A quantum dot of 23 unit cubes in three layers

Layer 1:
· A B · ·
· C D · ·
E F G H ·
· · · · ·

Layer 2:
· I J · ·
K L M N O
· P Q R S
· T U · ·

Layer 3:
· · V · ·
· · · · ·
· · · · ·
· W · · ·

Layers are stacked along z, with x to the right and y up the page. Bound the lowest eigenvalue λ of the continuum −∇² in the union of A to W, with ψ = 0 on its surface. Is the seven-point finite-difference eigenvalue a bound here?

Bounds are rounded outwards (lower ones down, upper ones up). Gaps come from the printed bounds.

Enlarging the dot lowers λ, so the enclosing 5×4×3 box gives λ ≥ π²(1/25 + 1/16 + 1/9) ≥ 2.108. The ball of the same volume 23, with a radius just under 1.7642, lies lower too (Faber–Krahn), so λ ≥ π²/1.7642² ≥ 3.171. Along a wall-to-wall chord of length ℓ, the kinetic energy is at least π²/ℓ² per unit probability. Summed over the axis-parallel chords through a point, 1/ℓ² is 1/25 + 1/16 + 1/4 = 141/400 in L and M; 1/16 + 1/16 + 1/4 = 3/8 in P and Q; 1/16 + 1/9 + 1/4 = 61/144 in F, G and J; 1/9 + 1/9 + 1/4 = 17/36 in B; 1/16 + 1/4 + 1/4 = 9/16 in I, R and T; 1/9 + 1/4 + 1/4 = 11/18 in A, C and D; and no less in E, H, K, N, O, S, U, V and W. So λ ≥ 141π²/400 ≥ 3.479.

A plane section, which costs at least its own lowest level (certified separately), can replace two of the chords. Each cube then pays for its section and for the chord normal to it.

normal | sections and their lower bounds | a cheapest cube | λ ≥
x | BDGJMQUV 3.41; ACFILPTW 3.49; HNR 9.58; OS 12.33; E, K 19.73 | M: 3.41 + π²/25 | 3.80
y | EFGHPQRS 3.43; CDKLMNO 4.48; ABIJV 4.69; TUW 9.58 | P: 3.43 + π²/16 | 4.04
z | IJKLMNOPQRSTU 2.07; ABCDEFGH 3.39; V, W 19.73 | J: 2.07 + π²/9 | 3.16

The inscribed 2×3×2 box ABCDFGIJLMPQ gives λ ≤ 11π²/18 ≤ 6.032. A better trial state mixes the normalized ground states of four boxes, each extended by zero: u₁ on ABCDFGIJLMPQ (2×3×2, level 6.032), u₂ on LMNOPQRS (4×2×1, level 12.96), u₃ on FGHPQR (3×1×2, level 13.44) and u₄ on KLMNO (5×1×1, level 20.14). Where they overlap, (∫uᵢuⱼ, ∫∇uᵢ·∇uⱼ) is (0.291, 1.23) for u₁u₂; (0.290, 1.36) for u₁u₃; (0.317, 1.26) for u₁u₄; (0.321, 1.79) for u₂u₃; (0.558, 7.11) for u₂u₄. These are rounded to the safe side, and ψ = 50u₁ + 3u₂ + 3u₃ + u₄ has ∫ψ² ≥ 2734.126 and ∫|∇ψ|² ≤ 16315.62, so λ ≤ 5.968.

Hersch's method gives each shared face its own number p, and adds p∫ψ² over that face to the energy on one side and −p∫ψ² on the other, which changes nothing in total. Each cube then separates into intervals with these Robin coefficients at their ends (∞ at walls), and λ is at least the lowest cube's level. The table gives each interval's two coefficients and its ground state, with rounded constants and coordinates measured within the cube, and adds up the exact levels, each rounded down.

cube | x ends: ground state | y | z | level ≥
A | (∞, 0): sin(πx/2) | (−0.8, ∞): sin(0.759(1−y)) | (∞, −0.1): sin(1.50z) | 2.46 + 0.57 + 2.26 = 5.29
B | (0, ∞): cos(πx/2) | (−0.7, ∞): sin(0.921(1−y)) | (∞, −0.2): sin(1.43z) | 2.46 + 0.84 + 2.05 = 5.35
C | (∞, −0.1): sin(1.50x) | (0.3, 0.8): cos(0.981y − 0.30) | (∞, −0.2): sin(1.43z) | 2.26 + 0.96 + 2.05 = 5.27
D | (0.1, ∞): sin(1.63(1−x)) | (0, 0.7): cos(0.751y) | (∞, −0.2): sin(1.43z) | 2.66 + 0.56 + 2.05 = 5.27
E | (∞, −3.8): sinh(3.80x) | (∞, ∞): sin(πy) | (∞, ∞): sin(πz) | −14.42 + 9.86 + 9.86 = 5.30
F | (3.8, −0.1): sin(1.18x + 0.30) | (∞, −0.3): sin(1.35y) | (∞, −0.2): sin(1.43z) | 1.40 + 1.82 + 2.05 = 5.27
G | (0.1, 2.1): sin(1.15(1−x) + 0.50) | (∞, 0): sin(πy/2) | (∞, −0.4): sin(1.26z) | 1.33 + 2.46 + 1.59 = 5.38
H | (−2.1, ∞): sinh(2.03(1−x)) | (∞, ∞): sin(πy) | (∞, −1.1): sinh(0.553z) | −4.12 + 9.86 − 0.31 = 5.43
I | (∞, −0.2): sin(1.43x) | (−0.8, ∞): sin(0.759(1−y)) | (0.1, ∞): sin(1.63(1−z)) | 2.05 + 0.57 + 2.66 = 5.28
J | (0.2, ∞): sin(1.69(1−x)) | (−0.8, ∞): sin(0.759(1−y)) | (0.2, 3.8): sin(1.37(1−z) + 0.35) | 2.85 + 0.57 + 1.87 = 5.29
K | (∞, −3.8): sinh(3.80x) | (∞, ∞): sin(πy) | (∞, ∞): sin(πz) | −14.42 + 9.86 + 9.86 = 5.30
L | (3.8, −0.2): sin(1.11x + 0.28) | (0.5, 0.8): cos(1.08y − 0.44) | (0.2, ∞): sin(1.69(1−z)) | 1.22 + 1.15 + 2.85 = 5.22
M | (0.2, 2.4): sin(1.25(1−x) + 0.48) | (0.2, 0.8): cos(0.926y − 0.21) | (0.2, ∞): sin(1.69(1−z)) | 1.56 + 0.85 + 2.85 = 5.26
N | (−2.4, 2.2): cosh(2.40(1−x) + 1.6) | (−0.4, ∞): sin(1.26(1−y)) | (∞, ∞): sin(πz) | −5.77 + 1.59 + 9.86 = 5.68
O | (−2.2, ∞): sinh(2.14(1−x)) | (−1, ∞): (1−y) | (∞, ∞): sin(πz) | −4.58 + 9.86 = 5.28
P | (∞, −0.1): sin(1.50x) | (1.9, −0.5): sin(0.552y + 0.28) | (0.2, ∞): sin(1.69(1−z)) | 2.26 + 0.30 + 2.85 = 5.41
Q | (0.1, 1.5): cos(1.05x − 0.095) | (2.7, −0.2): sin(1.02y + 0.36) | (0.4, ∞): sin(1.79(1−z)) | 1.10 + 1.03 + 3.20 = 5.33
R | (−1.5, 2.9): sinh(1.45(1−x) + 0.55) | (∞, 0.4): sin(1.79y) | (1.1, ∞): sin(2.06(1−z)) | −2.09 + 3.20 + 4.24 = 5.35
S | (−2.9, ∞): sinh(2.88(1−x)) | (∞, 1): sin(2.03y) | (∞, ∞): sin(πz) | −8.31 + 4.11 + 9.86 = 5.66
T | (∞, −0.1): sin(1.50x) | (∞, −1.9): sinh(1.80y) | (∞, 3.8): sin(2.55z) | 2.26 − 3.24 + 6.50 = 5.52
U | (0.1, ∞): sin(1.63(1−x)) | (∞, −2.7): sinh(2.67y) | (∞, ∞): sin(πz) | 2.66 − 7.16 + 9.86 = 5.36
V | (∞, ∞): sin(πx) | (∞, ∞): sin(πy) | (−3.8, ∞): sinh(3.80(1−z)) | 9.86 + 9.86 − 14.42 = 5.30
W | (∞, ∞): sin(πx) | (∞, ∞): sin(πy) | (−3.8, ∞): sinh(3.80(1−z)) | 9.86 + 9.86 − 14.42 = 5.30

Hence λ ≥ 5.22, set by L, which beats the planes' 4.04. Subdividing tightens this. Each row below uses the optimal p on its grid for the lower bound, and Rayleigh–Ritz with piecewise triquadratic functions for the upper one. Graded parts grow as 1:3:5 from both ends.

parts per side | numbers p | functions | lower | upper | gap/upper | time
1 | 35 | 75 | 5.31 | 5.71 | 7.0% | 20 ms
2 equal | 416 | 983 | 5.41 | 5.63 | 3.9% | 90 ms
4 equal | 3872 | 9711 | 5.50 | 5.61 | 2.0% | 1.5 s
4 graded | 3872 | 9711 | 5.529 | 5.595 | 1.2% | 1.5 s
6 graded | 13680 | 35015 | 5.556 | 5.591 | 0.63% | 17 s

On a box, the seven-point Laplacian always underestimates λ. On this region it gives, in floating point:

spacing | inner points | eigenvalue | verdict
1/2 | 75 | 5.585 | inside the enclosure
1/3 | 356 | 5.644 | too high
1/4 | 983 | 5.647 | too high
1/6 | 3827 | 5.635 | too high
1/8 | 9711 | 5.625 | too high

So it is not a lower bound here.